When does the tail (r − 2)²/r⁶ outside a hard core first bind in the s wave? Pointwise and averaged bounds

Take H = −∇² − g v(r) (ħ = 1, mass ½) in the continuum in three dimensions, with v(r) = (r − 2)²/r⁶ outside a hard core at r = 1, where the wavefunction vanishes. Bound states with ℓ = 0 appear at g = g₁, g₂, …. Write the radial function at zero energy as f/r, and bound g₁ by iterating from f₀ = 1. Compare the start 1 − 1/r², and the case of ℓ = 1.

Bounds are rounded outwards (lower ones down, upper ones up), and Temple's parameter ρ is rounded down. Errors and gaps come from the printed numbers.

Let h = Gf be the bounded solution of −h″ = v f with h(1) = 0. G has a positive kernel and eigenvalues 1/gⱼ, so g₁ lies between the extremes of f/Gf for any positive f (Collatz–Wielandt). Put fₙ₊₁ = Gfₙ.

v f₀ = 1/r⁴ − 4/r⁵ + 4/r⁶
f₁ = 1/30 − 1/(6r²) + 1/(3r³) − 1/(5r⁴)
f₀/f₁ has its minimum 1/(1/30) = 30 at r = ∞, and diverges at r = 1.
v f₁ = 1/(30r⁴) − 2/(15r⁵) − 1/(30r⁶) + 1/r⁷ − 11/(5r⁸) + 32/(15r⁹) − 4/(5r¹⁰)
f₂ = 1/1400 − 1/(180r²) + 1/(90r³) + 1/(600r⁴) − 1/(30r⁵) + 11/(210r⁶) − 4/(105r⁷) + 1/(90r⁸)
f₁/f₂ has its minimum (1/30)/(1/1400) = 140/3 ≈ 46.667 at r = ∞, and has its maximum, from the slopes, (2/15)/(2/1575) = 105 at r = 1.
v f₂ = 1/(1400r⁴) − 1/(350r⁵) − 17/(6300r⁶) + 1/(30r⁷) − 13/(200r⁸) + 1/(225r⁹) + 101/(525r¹⁰) − 8/(21r¹¹) + 47/(126r¹²) − 62/(315r¹³) + 2/(45r¹⁴)
f₃ = 697/54054000 − 1/(8400r²) + 1/(4200r³) + 17/(126000r⁴) − 1/(900r⁵) + 13/(8400r⁶) − 1/(12600r⁷) − 101/(37800r⁸) + 4/(945r⁹) − 47/(13860r¹⁰) + 31/(20790r¹¹) − 1/(3510r¹²)
f₂/f₃ has its minimum (1/1400)/(697/54054000) = 38610/697 ≈ 55.395 at r = ∞, and has its maximum, from the slopes, (2/1575)/(58/3378375) = 2145/29 ≈ 73.966 at r = 1. Then f₄ is found in the same way, but not written out.

G is symmetric, so aᵢ₊ⱼ = ∫₁^∞ v fᵢ fⱼ dr depends only on i + j, and each aₖ/aₖ₊₁ is a Rayleigh quotient above g₁.
a₀ = 1/3 − 1 + 4/5 = 2/15 ≈ 0.1333333
a₁ = 1/90 − 1/30 − 1/150 + 1/6 − 11/35 + 4/15 − 4/45 = 2/1575 ≈ 0.001269841, a₀/a₁ = 105
a₂ = 58/3378375 ≈ 0.00001716802, a₁/a₂ = 2145/29 ≈ 73.96552
a₃ = 502/2010133125 ≈ 2.497347×10⁻⁷, a₂/a₃ = 17255/251 ≈ 68.74502
a₄ ≈ 3.748261×10⁻⁹, a₃/a₄ = 214605/3221 ≈ 66.62682

Temple's inequality needs a number ρ ≤ g₂. Here Tr G = ∫₁^∞ r v (1 − 1/r) dr = 1/30 ≈ 0.033333, so g₁ ≤ a₁/a₂ ≤ 73.97 gives g₂ ≥ 1/(1/30 − 1/73.97) ≥ 50.4, which is no use, being below g₁. Likewise Tr G² = 1/3150 ≈ 0.00031746 gives g₂ ≥ 86.1. Likewise Tr G³ = 29/6756750 ≈ 4.2920×10⁻⁶ gives g₂ ≥ 81.8. With ρ = 81.8, g₁ ≥ (ρaₖ₊₁ − aₖ)/(ρaₖ₊₂ − aₖ₊₁) if the numerator is positive, and k = 2 gives about (3.26028×10⁻⁶)/(5.68730×10⁻⁸). The row for fₙ gives the extremes of fₙ₋₁/fₙ, and then Temple's lower and Rayleigh's upper bound from the unrounded moments up to a₂ₙ, each pair with its relative gap.

iterate | least ratio | greatest | gap/g₁ | Temple | Rayleigh | gap/g₁
f₁ | 30.0 | none | open | none | 74.0 | open
f₂ | 46.6 | 105.0 | 91% | 57.3 | 66.7 | 15%
f₃ | 55.3 | 74.0 | 29% | 62.8 | 65.02 | 3.4%
f₄ | 59.8 | 68.8 | 14% | 63.99 | 64.57 | 0.90%

A validated node count gives 64.403 < g₁ < 64.404, and g₂ ≈ 123.7. Measured from the middle of that interval, the last step divided the least ratio's error by 2.0 and Rayleigh's by 3.7. Knowing g₂ ≥ 123 would raise Temple's bound at f₂ to 64.12, and cut its error from 11% to 0.44%.

Starting instead from f₀ = 1 − 1/r²:
v f₀ = 1/r⁴ − 4/r⁵ + 3/r⁶ + 4/r⁷ − 4/r⁸
f₁ = 3/140 − 1/(6r²) + 1/(3r³) − 3/(20r⁴) − 2/(15r⁵) + 2/(21r⁶)
f₀/f₁ has its minimum 1/(3/140) = 140/3 ≈ 46.667 at r = ∞, and has an interior maximum just below 80.5 at r ≈ 1.9.
v f₁ = 3/(140r⁴) − 3/(35r⁵) − 17/(210r⁶) + 1/r⁷ − 43/(20r⁸) + 9/(5r⁹) + 1/(35r¹⁰) − 32/(35r¹¹) + 8/(21r¹²)
f₂ = 17/46200 − 1/(280r²) + 1/(140r³) + 17/(4200r⁴) − 1/(30r⁵) + 43/(840r⁶) − 9/(280r⁷) − 1/(2520r⁸) + 16/(1575r⁹) − 4/(1155r¹⁰)
f₁/f₂ has its minimum (3/140)/(17/46200) = 990/17 ≈ 58.235 at r = ∞, and has an interior maximum just below 67.5 at r ≈ 1.3.
a₀ = 1/3 − 1 + 2/5 + 4/3 − 1 − 1/2 + 4/9 = 1/90 ≈ 0.01111111
a₁ = 1061/6306300 ≈ 0.0001682445, a₀/a₁ = 70070/1061 ≈ 66.04147
a₂ = 16633/6432426000 ≈ 2.585805×10⁻⁶, a₁/a₂ = 1082220/16633 ≈ 65.06463
So a₁/a₂ gives g₁ ≤ 65.07, an error of 1.0% instead of 15%, and f₁/f₂ lies between 58.2 and 67.5, a gap of 14% instead of 91%.

For ℓ = 1, the radial function is f/r², −h″ + 2h′/r = v f with h(1) = 0, and aᵢ₊ⱼ = ∫₁^∞ v fᵢ fⱼ dr/r². From f₀ = 1:
v f₀ = 1/r⁴ − 4/r⁵ + 4/r⁶
f₁ = 13/630 − 1/(10r²) + 2/(9r³) − 1/(7r⁴)
f₀/f₁ has its minimum 1/(13/630) = 630/13 ≈ 48.462 at r = ∞, and diverges at r = 1.
v f₁ = 13/(630r⁴) − 26/(315r⁵) − 11/(630r⁶) + 28/(45r⁷) − 451/(315r⁸) + 92/(63r⁹) − 4/(7r¹⁰)
f₂ = 989/3742200 − 13/(6300r²) + 13/(2835r³) + 11/(17640r⁴) − 7/(450r⁵) + 451/(17010r⁶) − 46/(2205r⁷) + 1/(154r⁸)
f₁/f₂ has its minimum (13/630)/(989/3742200) = 77220/989 ≈ 78.079 at r = ∞, and has its maximum, from the slopes, (11/105)/(1429/2182950) = 228690/1429 ≈ 160.03 at r = 1.
a₀ = 1/5 − 2/3 + 4/7 = 11/105 ≈ 0.1047619
a₁ = 13/3150 − 13/945 − 11/4410 + 7/90 − 451/2835 + 46/315 − 4/77 = 1429/2182950 ≈ 0.0006546187, a₀/a₁ = 228690/1429 ≈ 160.0350
a₂ = 51067/8939180250 ≈ 5.712716×10⁻⁶, a₁/a₂ = 5851755/51067 ≈ 114.5898
a₃ ≈ 5.2029685×10⁻⁸, a₂/a₃ ≈ 109.7972
a₄ ≈ 4.7790754×10⁻¹⁰, a₃/a₄ ≈ 108.8698
Tr G² = 673/6548850 ≈ 0.00010277 and g₁ ≤ a₁/a₂ ≤ 114.6 allow ρ = 193. Temple's quotient at f₂ is about (4.32901×10⁻⁶)/(4.02065×10⁻⁸), so the moments give 107.66 ≤ g₁ ≤ 108.87, while f₁/f₂ lies between 78 and 161. These gaps are 1.1% and 76% of the node count's g₁ ≈ 108.6.